Sturmian bounds for H₆⁵⁺ as a piece of the face-centred cubic lattice

Nuclei 1–6, each of charge 1, are fixed at (0,2,2), (1,0,1), (1,1,0), (1,2,1), (2,0,2) and (3,1,2), in units of 3/√2. An electron in ℝ³, at distances r₁, …, r₆ from them, has H = −½Δ − 1/r₁ − … − 1/r₆ in atomic units. We enclose its ground energy E.

Bounds are rounded outwards (lower ones down, upper ones up), and the ratios Mv/v up for E's lower bound and down for its upper one. Gaps and percentages of −E come from the printed bounds.

The point group is C₁, and no two sites are equivalent. The table gives the distances Rᵢⱼ, the potential of the other charges Zⱼ, and ⟨H⟩ (rounded up) in each nucleus's own 1s orbital. Distances, overlaps and matrices are shown rounded, but used unrounded.
site | to 1 | to 2 | to 3 | to 4 | to 5 | to 6 | Σ Zⱼ/Rᵢⱼ | 1s energy
1 | 0 | 5.20 | 5.20 | 3 | 6 | 6.71 | 1.03 | −1.53
2 | 5.20 | 0 | 3 | 4.24 | 3 | 5.20 | 1.29 | −1.78
3 | 5.20 | 3 | 0 | 3 | 5.20 | 6 | 1.22 | −1.71
4 | 3 | 4.24 | 3 | 0 | 5.20 | 5.20 | 1.29 | −1.78
5 | 6 | 3 | 5.20 | 5.20 | 0 | 3 | 1.22 | −1.71
6 | 6.71 | 5.20 | 6 | 5.20 | 3 | 0 | 1.03 | −1.53
Site 2 gives E ≤ −1.78, and merging all 6 units of charge gives E ≥ −18.

In the inner product of −½Δ + k²/2, k/rᵢ = Σₙ Pᵢₙ/n, where Pᵢₙ projects on the n² Sturmians of shell n about site i (hydrogen orbitals, all with exponent k). So H ≥ −k²/2 exactly when K = Σ ZᵢPᵢₙ/n is at most k (Birman–Schwinger). Past shell N, replacing 1/n by 1/(N+1) raises K and gives a lower bound on E, while replacing it by 0 gives an upper bound. As Σₙ Pᵢₙ = 1, either leaves a finite matrix.

For N = 1, K ≤ 3 + ½Σ ZᵢPᵢ₁, and that sum's nonzero eigenvalues are those of Mᵢⱼ = S(Rᵢⱼ)Zⱼ, with the overlap S(R) = (1+kR)e^(−kR). For a positive v, the top one lies between the least and greatest (Mv)ᵢ/vᵢ (Collatz–Wielandt). At k = 3.55, S(3) = 0.00028 and the rest are under 0.0005. With v = 1 the greatest ratio is 1.001. So K ≤ 3 + 1.001/2 ≤ 3.55, and E ≥ −6.30125.
For the upper bound, K ≥ Σ ZᵢPᵢ₁. At k = 1.23, S(3) = 0.117, S(4.24) = 0.034, S(5.20) = 0.012, S(6) = 0.0052 and S(6.71) = 0.0024. Here are M and a v:
M | 1 | 2 | 3 | 4 | 5 | 6 | v | Mv/v
1 | 1 | 0.012 | 0.012 | 0.117 | 0.005 | 0.002 | 3 | 1.245
2 | 0.012 | 1 | 0.117 | 0.034 | 0.117 | 0.012 | 5 | 1.256
3 | 0.012 | 0.117 | 1 | 0.117 | 0.012 | 0.005 | 5 | 1.253
4 | 0.117 | 0.034 | 0.117 | 1 | 0.012 | 0.012 | 5 | 1.235
5 | 0.005 | 0.117 | 0.012 | 0.012 | 1 | 0.117 | 4 | 1.239
6 | 0.002 | 0.012 | 0.005 | 0.012 | 0.117 | 1 | 2 | 1.312
So K reaches 1.235 ≥ 1.23, and E ≤ −0.75645.

More shells, with k tuned, give these bounds in interval arithmetic.
N | functions | tail 6/(N+1) | lower | upper | gap/(−E) | time
1 | 6 | 3 | −6.13 | −0.77 | 280% | 30 ms
2 | 30 | 2 | −3.57 | −1.02 | 133% | 20 ms
3 | 84 | 3/2 | −2.59 | −1.32 | 66% | 30 ms
4 | 180 | 6/5 | −2.18 | −1.57 | 32% | 50 ms
6 | 546 | 6/7 | −1.98 | −1.84 | 7.3% | 0.2 s
8 | 1224 | 2/3 | −1.949 | −1.906 | 2.2% | 1.3 s
9 | 1710 | 3/5 | −1.943 | −1.913 | 1.6% | 2.7 s
From N = 6 to 9 the gap falls like N^−3.8. The upper bound passes site 2's −1.78 by N = 6. An uncertified Ritz calculation in 294 Gaussians gives −1.931.

A cut only misprices the weight beyond it. Here, uncertified, are the N = 9 trial state's weights ⟨Pᵢₙ⟩ in percent, the Gaussians' ⟨1/rᵢ⟩ = −∂E/∂Zᵢ, and the same derivative of the N = 2 lower bound.
site | n=1 | 2 | 3 | 4 | 5 | 6 | 7 | 8 | n>8 | ⟨1/rᵢ⟩ | at N=2
1 | 1.0 | 3.0 | 9.6 | 19.8 | 25.0 | 20.9 | 11.7 | 3.3 | 5.7 | 0.250 | 0.977
2 | 20.7 | 21.9 | 21.5 | 17.8 | 10.5 | 3.9 | 1.3 | 0.7 | 1.7 | 0.555 | 1.36
3 | 13.4 | 19.3 | 25.5 | 22.3 | 11.3 | 3.9 | 1.8 | 0.7 | 1.8 | 0.484 | 1.36
4 | 15.5 | 16.9 | 19.2 | 20.0 | 15.1 | 7.4 | 2.4 | 1.0 | 2.5 | 0.476 | 1.21
5 | 5.7 | 8.8 | 15.3 | 21.9 | 21.1 | 14.1 | 7.0 | 1.9 | 4.2 | 0.338 | 1.17
6 | 0.5 | 1.6 | 5.3 | 13.1 | 22.6 | 26.9 | 18.1 | 4.8 | 7.1 | 0.220 | 0.965
So ⟨−½Δ⟩ ≈ −1.931 + 0.250 + 0.555 + 0.484 + 0.476 + 0.338 + 0.220 ≈ 0.39. Cutting only some sites from 6 shells to 2 drops the lower bound from −1.978 to −2.210 for {6} (12% of −E), −2.198 for {1} (12%), −2.180 for {5} (11%), −2.151 for {4} (9.0%), −2.125 for {3} (7.7%) and −2.121 for {2} (7.5%).

Changing the charge of {5}, at N = 6:
charge | E
0.25 | [−1.78, −1.66]
0.5 | [−1.84, −1.72]
0.75 | [−1.91, −1.77]
1 | [−1.98, −1.84]
1.25 | [−2.20, −1.93]
1.5 | [−2.64, −2.07]
E is concave in it, with slope −⟨1/r₅⟩. So the chords from 1 to 0.25 and 1.25 prove 0.080 ≤ ⟨1/r₅⟩ ≤ 1.44.